Building Bazley's bound for ¹Σ⁺, ³Σ⁺ and ³Π in LiHeH₂⁵⁺ (line with spacings R, 2R/3 and R, R = 1.25 bohr)

Two electrons move in the continuum around fixed nuclei: He, H(1), Li and H(2) lie on a line in that order, with spacings R, 2R/3 and R, where R = 1.25. In atomic units Ĥ = h₁ + h₂ + 1/r₁₂, with h = −∇²/2 − 2/r_He − 1/r_H(1) − 3/r_Li − 1/r_H(2). Energies omit the nuclear repulsion, 3/0.8333 + 2/1.25 + 3/1.25 + 1/2.0833 + 6/2.0833 + 2/3.3333 ≈ 11.560. The point group is C∞v, of whose rotations about the z axis only multiples of 45° are used to sort the states. In each of the sectors ¹Σ⁺ (totally symmetric), ³Σ⁺ and ³Π (transforming like x), the levels are E₀ ≤ E₁ ≤ …, with each multiplet counted once. Which configurations carry the lower bound on E₀?

Bounds are rounded outwards (lower ones down, upper ones up). Gaps and percentages come from the printed numbers.

The states of h below −1.55 are counted by the eigenvalues above 1 of its Birman–Schwinger kernel. Expanding that in 1540 Sturmians, with a bound on the rest, shows that eigenvalue number 19 is at most 0.965, so there are only 18: 8×σ + 4×π + δ. Gaussian orbitals |i⟩ approximate those, and 2×π + 4×σ more, marked °, allow for correlation. Bounds on their residuals prove h ≥ Σ eᵢ|i⟩⟨i| − 1.55(1 − P), where P projects on all 26. These are the main ones used below, with their radius about the centre of charge, their mean inverse distance from each kind of centre (which shows where they sit) and their e:

orbital | √⟨r²⟩ | ⟨1/r_He⟩ | ⟨1/r_H(1)⟩ | ⟨1/r_Li⟩ | ⟨1/r_H(2)⟩ | e
1σ | 0.741 | 0.50 | 1.29 | 2.98 | 0.77 | −7.491
2σ | 1.38 | 1.61 | 1.19 | 0.77 | 0.41 | −4.820
3σ | 1.57 | 0.99 | 1.01 | 0.90 | 0.94 | −3.743
1π | 1.38 | 0.51 | 0.86 | 0.94 | 0.57 | −3.378
4σ | 1.8 | 0.70 | 0.77 | 1.06 | 0.82 | −3.167
2π | 2.0 | 0.64 | 0.63 | 0.60 | 0.48 | −2.431
5σ | 2.1 | 0.50 | 0.76 | 0.60 | 0.66 | −2.422
1δ | 2.2 | 0.42 | 0.54 | 0.54 | 0.42 | −2.027
3π | 2.7 | 0.37 | 0.50 | 0.53 | 0.45 | −1.876
7σ | 3.0 | 0.40 | 0.46 | 0.51 | 0.55 | −1.793
8σ | 3.2 | 0.46 | 0.43 | 0.50 | 0.33 | −1.612
6π° | 2.0 | 0.46 | 0.93 | 1.23 | 0.54 | −0.690
10σ° | 2.0 | 0.64 | 1.10 | 1.30 | 0.70 | −0.656
11σ° | 1.8 | 1.77 | 0.85 | 1.27 | 0.79 | −0.264
12σ° | 2.0 | 1.14 | 0.85 | 2.21 | 0.64 | −0.135

Without repulsion a configuration has its bare energy, the sum of its e. A state with an electron outside P is only known to lie above −7.491 − 1.55 = −9.041, a ceiling on every bound from these orbitals. Bazley's projection restores part of the repulsion: by Cauchy–Schwarz, 1/r₁₂ is at least the operator that is (Q r₁₂ Q)⁻¹ on a set Q of configurations and 0 elsewhere, so that replacement lowers every level. A bound is set either by an eigenvalue of the matrix inside Q or by something left outside. Q starts from the lowest configuration. Each later step adds the lowest one outside if that holds the bound down, and otherwise the one that gains most at that step. The first few give a certificate: with their bare energies D on a diagonal and a rounded matrix M ≥ Q r₁₂ Q, completing squares in D + M⁻¹ − x leaves as many negative ones as there are eigenvalues below x. That is done with the exact M⁻¹ and shown rounded, without terms under 0.0005, and rounding M and x can leave it a little below the table's row for the same configurations. The conclusions use each table's last row, and not these short certificates.

¹Σ⁺ has 12·13/2 (σ⊗σ) + 6·7/2 (π⊗π) + 1·2/2 (δ⊗δ) = 100 configurations. From above, 256 correlated Gaussians give −13.2536, which leaves 1.7284 to recover from bare (1σ)².

added to Q | its bare energy | bound set by | E₀ ≥ | recovered
(1σ)² | −7.491 − 7.491 = −14.982 | Q's matrix | −13.606 | 79.6%
1σ 4σ | −7.491 − 3.167 = −10.658 | Q's matrix | −13.562 | 82.2%
1σ 2σ | −7.491 − 4.820 = −12.311 | Q's matrix | −13.542 | 83.3%
1σ 12σ° | −7.491 − 0.135 = −7.626 | Q's matrix | −13.525 | 84.3%
1σ 8σ | −7.491 − 1.612 = −9.103 | Q's matrix | −13.505 | 85.5%
1σ 11σ° | −7.491 − 0.264 = −7.755 | Q's matrix | −13.483 | 86.7%
1π 6π° | −3.378 − 0.690 = −4.068 | Q's matrix | −13.479 | 87.0%
all 100 |  | Q's matrix | −13.391 | 92.1%

For the first three, with x = −13.544:

rows of M | rows of M⁻¹, to four decimals | diagonal of D + M⁻¹ − x
0.727  −0.209  −0.128 | 1.4622  0.2118  0.1467 | 0.0242
−0.209  1.630  −0.270 | 0.2118  0.6611  0.1234 | 3.5471
−0.128  −0.270  1.666 | 0.1467  0.1234  0.6315 | 1.8645

The quadratic form is about 3.547(v₂ + 0.060v₁ + 0.035v₃)² + 1.860(v₃ + 0.075v₁)² + 0.0011v₁². Outside Q nothing is below 1σ 3σ at −11.234, so E₀ ≥ −13.544, against the table's −13.542.

³Σ⁺ has 12·11/2 (σ⊗σ) + 6·5/2 (π⊗π) = 81 configurations. From above, 256 correlated Gaussians give −11.6840, which leaves 0.6270 to recover from bare 1σ 2σ.

added to Q | its bare energy | bound set by | E₀ ≥ | recovered
1σ 2σ | −7.491 − 4.820 = −12.311 | Q's matrix | −11.743 | 90.6%
1σ 3σ | −7.491 − 3.743 = −11.234 | Q's matrix | −11.731 | 92.5%
2σ 3σ | −4.820 − 3.743 = −8.563 | Q's matrix | −11.721 | 94.1%
1σ 4σ | −7.491 − 3.167 = −10.658 | Q's matrix | −11.715 | 95.1%
1σ 5σ | −7.491 − 2.422 = −9.913 | Q's matrix | −11.710 | 95.9%
2σ 10σ° | −4.820 − 0.656 = −5.476 | Q's matrix | −11.708 | 96.2%
2σ 7σ | −4.820 − 1.793 = −6.613 | Q's matrix | −11.706 | 96.5%
all 81 |  | Q's matrix | −11.696 | 98.1%

For the first three, with x = −11.722:

rows of M | rows of M⁻¹, to four decimals | diagonal of D + M⁻¹ − x
1.759  −0.353  −0.281 | 0.6070  0.1325  0.0748 | 0.0180
−0.353  1.594  0.041 | 0.1325  0.6566  0.0047 | 1.1446
−0.281  0.041  2.208 | 0.0748  0.0047  0.4623 | 3.6213

The quadratic form is about 3.621(v₃ + 0.021v₁ + 0.001v₂)² + 1.145(v₂ + 0.116v₁)² + 0.0012v₁². Outside Q nothing is below 1σ 4σ at −10.658, so E₀ ≥ −11.722, against the table's −11.721.

³Π has 12·6 (σ⊗π) + 6·1 (π⊗δ) = 78 configurations. From above, 256 correlated Gaussians give −10.0910, which leaves 0.7780 to recover from bare 1σ 1π.

added to Q | its bare energy | bound set by | E₀ ≥ | recovered
1σ 1π | −7.491 − 3.378 = −10.869 | Q's matrix | −10.174 | 89.3%
1σ 3π | −7.491 − 1.876 = −9.367 | Q's matrix | −10.159 | 91.3%
1σ 6π° | −7.491 − 0.690 = −8.181 | Q's matrix | −10.146 | 92.9%
1π 4σ | −3.378 − 3.167 = −6.545 | Q's matrix | −10.141 | 93.6%
1σ 2π | −7.491 − 2.431 = −9.922 | Q's matrix | −10.138 | 94.0%
2σ 2π | −4.820 − 2.431 = −7.251 | Q's matrix | −10.137 | 94.1%
1π 1δ | −3.378 − 2.027 = −5.405 | Q's matrix | −10.135 | 94.3%
all 78 |  | Q's matrix | −10.110 | 97.6%

For the first three, with x = −10.147:

rows of M | rows of M⁻¹, to four decimals | diagonal of D + M⁻¹ − x
1.440  −0.349  −0.168 | 0.7412  0.1330  0.1243 | 0.0192
−0.349  2.547  −0.645 | 0.1330  0.4585  0.1880 | 1.2385
−0.168  −0.645  1.692 | 0.1243  0.1880  0.6750 | 2.6410

The quadratic form is about 2.641(v₃ + 0.047v₁ + 0.071v₂)² + 1.225(v₂ + 0.101v₁)² + 0.0007v₁². Outside Q nothing is below 1σ 2π at −9.922, so E₀ ≥ −10.147, against the table's −10.146.

Taking out of the full Q every configuration with an orbital of one symmetry lowers the bounds by:

orbitals | ¹Σ⁺ | ³Σ⁺ | ³Π
σ | 1.591 (to bare (1σ)²) | 0.615 (to bare 1σ 2σ) | 0.759 (to bare 1σ 1π)
π | 0.036 | 0.003 | 0.759 (to bare 1σ 1π)
δ | under 0.001 | unused | 0.003

The full bounds took 23 s. In the vector that attains each (uncertified), the slack comes from the projected repulsion and from replacing h by e. Those two parts reach from the unrounded bound up to that vector's own true energy, and so need not add up to the gap to the Gaussians' upper bound. That gap is also given relative to the ionization energy (the ion's ground energy, from a separate trial function, less this level's upper bound: −7.488 + 13.253 = 5.765 for ¹Σ⁺, −7.488 + 11.684 = 4.196 for ³Σ⁺, −7.488 + 10.091 = 2.603 for ³Π).

sector | leading weights | true − projected repulsion | ⟨h₁ + h₂⟩ − bare | gap
¹Σ⁺ | (1σ)² 0.981, 1σ 2σ 0.0076, 1σ 4σ 0.0072 | 1.6578 − 1.5102 = 0.1476 | 0.0097 | 0.1374 (2.4%)
³Σ⁺ | 1σ 2σ 0.979, 1σ 3σ 0.016, 1σ 4σ 0.0029 | 0.5943 − 0.5873 = 0.0070 | 0.0060 | 0.0120 (0.29%)
³Π | 1σ 1π 0.971, 1σ 2π 0.012, 1σ 3π 0.011 | 0.7335 − 0.7178 = 0.0157 | 0.0072 | 0.0190 (0.73%)